Tangent bounds for a 3D quantum dot with 16 electrons (9 up, 7 down) at coupling 8

In the 3D continuum and in oscillator units, 16 electrons (9 up, 7 down) have H = Σ (pᵢ² + rᵢ²)/2 + Σ 8/rᵢⱼ, with 120 pairs. Bound the lowest energy E.

Final and intermediate bounds are rounded outwards (lower ones down, upper ones up), with their coefficients rounded in the safe direction. Gaps come from the printed bounds.

1. No repulsion. The shells hold 1, 3, 5 up and 1, 3, 3 down, with 22 quanta in all, so E ≥ 22 + 24 = 46.

2. One tangent. 1/r is convex in r², so 1/r ≥ 3/(2d) − r²/(2d³) for any d > 0, which leaves a solvable oscillator. The sum of rᵢⱼ² is the particle number times the sum of squared distances from the centre of mass, so only the relative modes soften, to a frequency Ω. Here Ω² = 1 − 128/d³ and the constant is 1440/d. Filling shells, the relative modes give at least (89/2)Ω. At and near the optimized d:
d = 5.1: Ω = √(1 − 128/5.1³) ≥ 0.1872 and E ≥ 3/2 + (89/2)·0.1872 + 1440/5.1 ≥ 292.1
d = 6.4: Ω = √(1 − 128/6.4³) ≥ 0.7153 and E ≥ 3/2 + (89/2)·0.7153 + 1440/6.4 ≥ 258.3

3. Onsager's smearing. Smear each electron over a ball of radius 0.4R, which can only lower the repulsion, and add an opposite ball of charge 16 and radius R at their centre of mass. The field's energy is positive, a ball's own is 0.6Q²/radius, and the big one's potential at a distance s is at least 16(3R² − s²)/(2R³). So Σ 1/rᵢⱼ ≥ C/R − Σ rᵢⱼ²/(2R³), with C = 1.5·16² − 0.3·16²·0.4² − 0.6·16² − 0.6·16/0.4 ≥ 194.1, where step 2 had 180.
R = 5.1: Ω = √(1 − 128/5.1³) ≥ 0.1872 and E ≥ 3/2 + (89/2)·0.1872 + 1552.8/5.1 ≥ 314.3

4. A determinant. Fill the unit oscillator's orbitals, labelled by Cartesian quanta: (0,0,0) (1,0,0) (0,1,0) (0,0,1) (2,0,0) (1,1,0) (1,0,1) (0,2,0) (0,1,1) for spin up; (0,0,0) (1,0,0) (0,1,0) (0,0,1) (1,1,0) (1,0,1) (0,1,1) for spin down. The pair distribution follows from the form factors ⟨a|e^(ik·r)|b⟩, quoted without e^(−x/2), where x = k²/2. Each mode contributes the Laguerre polynomial Lₙ(y) on the diagonal, and the squared modulus (m!/n!)y^(n−m)[Lₘ^(n−m)(y)]² between m < n quanta, with y half the square of that component of k.
Averaged over directions, the square of the diagonal form factors' sum is 256 − 704x/3 + 220x²/3 − 188x³/21 + 41x⁴/105.
Exchange removes the sum of all squared moduli, 9 + 61x²/15 − 24x³/35 + 8x⁴/45 (spin up) and 7 + 2.2x² − 2x³/35 + x⁴/21 (spin down).
Halving the rest, Σ⟨e^(ik·rᵢⱼ)⟩ = (120 − 352x/3 + 503x²/15 − 431x³/105 + 26x⁴/315)e^(−x). By Fourier transformation, xʲe^(−x) adds to ⟨rˢ⟩ the Gaussian's value times (−s/2)(1 − s/2)…(j − 1 − s/2).
In Σ⟨1/rᵢⱼ⟩ the powers of x count as 1, 1/2, 3/4, 15/8, … times √(2/π), which gives (120 − 176/3 + 25.15 − 431/56 + 13/24)·√(2/π) ≤ 63.296.
No particle can lose a quantum, so the centre of mass is in its ground state, and the relative motion has the oscillator energy 22 + 45/2 = 89/2, half of it kinetic.

5. The upper bound. Stretching only the relative coordinates by t gives ⟨H⟩ ≤ 3/2 + 89/(4t²) + 89t²/4 + 506.37/t. At t = 2.3, E ≤ 343.6.

Result: 314.3 ≤ E ≤ 343.6. Relative to the trial energy's rise above step 1, 297.6, the gaps are 17.3% (one tangent) and 9.8% (Onsager). The trial state's pairs have an rms distance of 2.3·√(16·(89/2)/120) ≈ 5.60 and a mean 1/r of 0.229, where step 2's tangent at d = 5.1 credits them with 0.176.

The smearing and the same determinant at other couplings, with gaps relative to the upper bound's rise above 46:
Coupling 1.6: 119.50 ≤ 3/2 + (89/2)·√(1 − 25.6/3.27³) + 310.56/3.27 ≤ E ≤ 3/2 + (89/4)(1.44² + 1/1.44²) + 101.2736/1.44 ≤ 128.70, a gap of 11.1%
Coupling 4.8: 227.20 ≤ 3/2 + (89/2)·√(1 − 76.8/4.4³) + 931.68/4.4 ≤ E ≤ 3/2 + (89/4)(1.94² + 1/1.94²) + 303.8208/1.94 ≤ 247.77, a gap of 10.2%
Coupling 12: 408.8 ≤ 3/2 + (89/2)·√(1 − 192/5.82³) + 2329.2/5.82 ≤ E ≤ 3/2 + (89/4)(2.6² + 1/2.6²) + 759.552/2.6 ≤ 447.4, a gap of 9.6%
Coupling 20: 571.6 ≤ 3/2 + (89/2)·√(1 − 320/6.87³) + 3882/6.87 ≤ E ≤ 3/2 + (89/4)(3.1² + 1/3.1²) + 1265.92/3.1 ≤ 626.0, a gap of 9.4%
Coupling 40: 904.0 ≤ 3/2 + (89/2)·√(1 − 640/8.63³) + 7764/8.63 ≤ E ≤ 3/2 + (89/4)(3.9² + 1/3.9²) + 2531.84/3.9 ≤ 990.6, a gap of 9.2%